⁸⁷Tc in the g9/2–d5/2 shell model with pairing and quadrupole forces, spin 1/2

⁸⁷Tc is modelled as three protons and four neutrons outside an inert ⁸⁰Zr core, in the finite basis of the orbits 0g9/2 and 1d5/2 at ε = 0 and 3 MeV. They interact only through isovector pairing of time-reversed states, with G = 0.25 MeV (so that a J = 0 pair in one orbit gains (j + ½)G), and the force −0.04 MeV·(r₁r₂/b²)² P₂(cos θ₁₂) between distinct nucleons, for oscillator orbitals of length b. Bound E, the lowest of the 1,633 levels with spin I = 1/2.

Bounds are rounded outwards (lower ones down, upper ones up). Gaps come from the printed numbers, and each set of other percentages is rounded to sum to 100%, counting any unlisted rest.

Diagonal elements of the interaction V, in MeV:
g9/2–g9/2, J = 0…9: −1.54, −0.26, −0.19, −0.10, −0.004, 0.08, 0.14, 0.14, 0.05, −0.16
g9/2–d5/2, J = 2…7: −0.23, −0.09, 0.09, 0.09, 0.22, −0.33 (T = 0) and −0.23, −0.07, 0.04, 0.20, −0.01, 0.08 (T = 1)
d5/2–d5/2, J = 0…5: −1.03, −0.18, −0.03, 0.11, 0.14, −0.10
Between J = 0 pairs in g9/2, d5/2, V ≈ [−1.54, −1.23; −1.23, −1.03].

Average over all determinants of protons (g9/2)³, neutrons (g9/2)⁴. Pair counts times means of the unrounded V, isospin 0 then 1, are 6.6·(−0.027) + 14.4·0.005 for g9/2–g9/2. With Σε = 0, this centroid, taken without regard to spin, is −0.11.

H is the sum over 21 pairs of V + (ε₁ + ε₂)/6, whose lowest eigenvalues, with their (J, T), are at least −2.234 (0, 1), −0.313 (1, 0), −0.241 (2, 1) and −0.162 (3, 0). So E ≥ 21·(−2.234) ≥ −46.92. By Sasaki's bound one pair state holds at most (7 − 1)/2 = 3 pairs, so filling the multiplets gives E ≥ 9·(−2.234) + 9·(−0.313) + 3·(−0.241) ≥ −23.65.

Minimizing ⟨H⟩ over two-body density matrices that obey necessary conditions gives a lower bound. Coupled to good angular momentum, the matrix has 44 entries, with ⟨I²⟩ = 3/4 and ⟨T²⟩ ≥ 3/4. D, Q and G require ⟨O†O⟩ ≥ 0 for O = aa, a†a† and a†a, and T1 and T2 require ⟨O†O + OO†⟩ ≥ 0 for a†a†a† and a†a†a, in blocks labelled by the rank and isospin of O. Where a row's optimum clearly violates a block not yet imposed, one is named.
conditions | blocks, largest size | E ≥ | gap | violated eigenvalue | time
D | 16, 3 | −28.45 | 884% | G(1, 0): −0.68 | 20 ms
DQ | 32, 3 | −28.45 | 884% | G(1, 0): −0.68 | 40 ms
DG | 36, 4 | −8.05 | 176% | T2(11/2, 1/2): −0.072 | 60 ms
DQG | 52, 4 | −8.05 | 176% | T2(11/2, 1/2): −0.072 | 80 ms
+T1 | 76, 16 | −8.05 | 176% | T2(11/2, 1/2): −0.072 | 0.2 s
+T2 | 103, 50 | −6.73 | 130% | – | 0.8 s
From above, diagonalization (65,760 states, 61 s) gives −2.99. So −6.73 ≤ E ≤ −2.99 MeV, with the lower bound from the +T2 row, whose own certificate isn't printed. Gaps to that upper bound are shares of 2.88 MeV, the trial state's gain below the centroid.

In the trial state, the DQG certificate's squares make up its gap of 5.06 MeV (G 80%, D 20%). Of its 20 G blocks, these matter most. Listed, from unrounded values, are the lowest eigenvalue at the DQ optimum, the MeV lost if the block is dropped, its squares' value in the trial state, and the main transitions in its leading square.
block | eigenvalue | loss | value | transitions
(7, 0) | −0.60 | 0.57 | 0.95 | 64% d5/2→g9/2, 25% g9/2→g9/2, 11% g9/2→d5/2
(3, 0) | −0.68 | 0.46 | 0.94 | 62% d5/2→d5/2, 36% g9/2→g9/2
(9, 0) | −0.51 | 0.38 | 0.64 | 100% g9/2→g9/2
(5, 0) | −0.68 | 0.30 | 0.70 | 65% d5/2→g9/2, 14% d5/2→d5/2, 11% g9/2→d5/2
(1, 1) | −0.59 | 0.15 | 0.45 | 56% g9/2→g9/2, 44% d5/2→d5/2
(1, 0) | −0.68 | 0.14 | 0.06 | 63% d5/2→d5/2, 37% g9/2→g9/2
(2, 0) | −0.60 | 0.088 | 0.14 | 78% d5/2→g9/2, 21% g9/2→d5/2
(6, 0) | −0.60 | 0.059 | 0.15 | 90% d5/2→g9/2, 10% g9/2→d5/2

The orbits' occupations (uncertified), and the number of pairs in the fullest J = 0 isotriplet:
optimum | g9/2 | d5/2 | pairs
DQ | 5.36 | 1.64 | 12.66
DQG | 6.30 | 0.70 | 3.27
+T1 | 6.30 | 0.70 | 3.27
+T2 | 6.54 | 0.46 | 2.89
diagonalization | 6.74 | 0.26 | 1.33

The lowest level of each of these spins, with the same H, has these two lower bounds and upper bound:
I | DQG | +T2 | E ≤
1/2 | −8.05 | −6.73 | −2.99
3/2 | −8.04 | −6.74 | −3.77
5/2 | −8.03 | −6.70 | −4.00
7/2 | −8.01 | −6.64 | −4.21
9/2 | −7.97 | −6.56 | −5.01
11/2 | −7.93 | −6.45 | −3.73
13/2 | −7.87 | −6.32 | −3.90
These figures can't order I = 1/2, 3/2, 5/2, 7/2, 11/2 or 13/2 against I = 9/2.